Ground-state phase diagram of the 4-state Potts model on the Shastry–Sutherland lattice

The infinite Shastry–Sutherland lattice has sites (1,−2), (−2,−1), (2,1), (−1,2), repeated with periods (6,0) and (0,6), with metric R² = x² + y². Each site has one of 4 colours s, and H = Σ J δ(sᵢ, sⱼ), counting each pair once, with couplings labelled by symmetry class.

class | R² | example | pairs per site
1 | 8 | (4,−1) to (2,1) | 1/2
2 | 10 | (2,1) to (−1,2) | 2
8 | 68 | (4,−1) to (−4,1) | 1

Bound the ground-state energy per site, E₀, for all real J₁, J₂ and J₈.

With spatial averages P = ⟨δ(sᵢ, sⱼ)⟩, the energy per site is E = (1/2)J₁P₁ + 2J₂P₂ + J₈P₈. An inequality that holds in every state of a small cluster can be averaged over all the cluster's symmetry images. That makes it a linear constraint on these moments in any configuration, periodic or not. Below, a, b, c, … are the values on a cluster's sites, in order, and brackets give the classes of their pairs.

On the triangle a (2,1), b (−1,2), c (1,4) [bc in class 1; ab, ac in 2], weights −1, 1, 1 give ⟨Σ N²⟩ = 3 + 2P₁ − 4P₂ ≥ 1, or L₁ = 1 + P₁ − 2P₂ ≥ 0. Here N is the total weight of the sites of one colour, and 4 integers with a given sum have the least Σ N² when as equal as possible.
On the 4-site cluster a (4,−1), b (2,1), c (−1,2), d (−4,1) [ab in 1; bc, cd in 2; da in 8], one of a = b, b = c, c = d, d ≠ a must fail. Their failure rates obey (1 − P₁) + 2(1 − P₂) + (P₈) ≥ 1, or L₂ = 2 − P₁ − 2P₂ + P₈ ≥ 0.
On a (−1,−4), b (1,−2), c (−2,−1), d (4,−1), e (−4,1), f (2,1), g (−1,2), k (1,4), with [ab] for δ(a, b), add these lines, whose means follow the arrows:
  −([ab] + [ce] + [df] + [gk]) → −4P₁
  −([bc] + [bf] + [cg] + [fg]) − 4([ac] + [bd] + [eg] + [fk]) → −20P₂
  5([ak] + [de]) → 10P₈
  2([ad] + [ae] + [dk] + [ek]) − 2([af] + [be] + [ck] + [dg]) → 0, in a further class 5, with R² = 34
Over 4⁸ states the least sum is −16, so L₃ = 8 − 2P₁ − 10P₂ + 5P₈ ≥ 0.
On the sites of L₃, add:
  −2([ab] + [ce] + [df] + [gk]) → −8P₁
  −([bc] + [bf] + [cg] + [fg]) − 4([ac] + [bd] + [eg] + [fk]) → −20P₂
  6([ak] + [de]) → 12P₈
  2([ad] + [ae] + [dk] + [ek]) − 2([af] + [be] + [ck] + [dg]) → 0, in class 5
Over 4⁸ states the least sum is −18, so L₄ = 9 − 4P₁ − 10P₂ + 6P₈ ≥ 0.

These, with the obvious P₁ ≥ 0, 1 − P₁ ≥ 0, P₂ ≥ 0, P₈ ≥ 0 and 1 − P₈ ≥ 0, enclose a polytope with 11 vertices. As E is linear, its least value at a vertex bounds E₀ from below.

vertex | k with Lₖ = 0 | P₁ | P₂ | P₈ | E
I | 1, 2 | 1 | 1 | 1 | (J₁ + 4J₂ + 2J₈)/2
II | – | 1 | 0 | 1 | (J₁ + 2J₈)/2
III | 1 | 0 | 1/2 | 0 | J₂
IV | – | 0 | 0 | 0 | 0
V | 2, 4 | 1 | 1/2 | 0 | (J₁ + 2J₂)/2
VI | – | 1 | 0 | 0 | J₁/2
VII | 1 | 0 | 1/2 | 1 | J₂ + J₈
VIII | – | 0 | 0 | 1 | J₈
IX | 1, 2, 3, 4 | 2/3 | 5/6 | 1/3 | (J₁ + 5J₂ + J₈)/3
X | 3, 4 | 1/2 | 7/10 | 0 | (5J₁ + 28J₂)/20
XI | 1, 3 | 3/7 | 5/7 | 0 | (3J₁ + 20J₂)/14

Periodic structures realize these:
I: colour 1 everywhere.
II: colour 1 where x ≡ 1 mod 2; otherwise colour 2 (4-site cell).
III: colour 1 where x ≡ 2 mod 3; otherwise colour 2 (4-site cell).
IV: colour 1 where x ≡ 2 mod 6; colour 2 for 4; colour 3 for 1; otherwise colour 4 (4-site cell).
V: colour 1 where x − y ≡ 1 mod 4; otherwise colour 2 (8-site cell).
VI: colour 1 where x + y ≡ 1, 5 mod 12; colour 2 for 3; colour 3 for 7, 11; otherwise colour 4 (8-site cell).
VII: colour 1 where 3x − y ≡ 1, 11 mod 12; otherwise colour 2 (8-site cell).
VIII: colour 1 at (−2,−1), (2,1); colour 2 at (1,−2), (−1,2); colour 3 at (5,2), (1,4); otherwise colour 4, with periods (6,6), (6,−6) (8-site cell).
IX: colour 1 where y ≡ 1, 2, 4, 5, 16, 17 mod 18; otherwise colour 2 (12-site cell).

No structure was found for X or XI, so the bounds do not meet everywhere. At J₁ = 0, J₂ = −1, J₈ = 1, for example, XI and IX give −10/7 ≤ E₀ ≤ −4/3, a gap of 4.1% of the range of the realized vertices' energies, −4/3 to 1. A structure found away from the vertices narrows this gap. A realized vertex is a ground state wherever no adjacent vertex (in brackets) is lower, for example:
III: J₂ ≤ 0 (IV), J₈ ≥ 0 (VII), J₁ + 2J₂ ≥ 0 (XI).
IV: J₂ ≥ 0 (III), J₁ ≥ 0 (VI), J₈ ≥ 0 (VIII).
V: J₂ + J₈ ≥ 0 (I), J₂ ≤ 0 (VI), 4J₂ + 2J₈ ≥ J₁ (IX), 8J₂ ≥ 5J₁ (X).
VI: J₈ ≥ 0 (II), J₁ ≤ 0 (IV), J₂ ≥ 0 (V).
VII: J₁ + 2J₂ ≥ 0 (I), J₈ ≤ 0 (III), J₂ ≤ 0 (VIII).
VIII: J₁ ≥ 0 (II), J₈ ≤ 0 (IV), J₂ ≥ 0 (VII).
IX: J₁ + 2J₂ + 4J₈ ≥ 0 (I), J₁ ≥ 4J₂ + 2J₈ (V), 5J₁ + 16J₂ + 20J₈ ≤ 0 (X), 5J₁ + 10J₂ + 14J₈ ≤ 0 (XI).

The last table starts from the box in which each moment has its own range, and admits the Lₖ by cluster size. It counts the region's vertices and those that a structure realizes. The searches whose results were kept took 0.09 s.

inequalities | vertices | realized | relative volume
none | 8 | 5 | 1.41
up to 3 sites | 8 | 7 | 1.06
up to 4 sites | 9 | 8 | 1.002
up to 8 sites | 11 | 9 | 1.000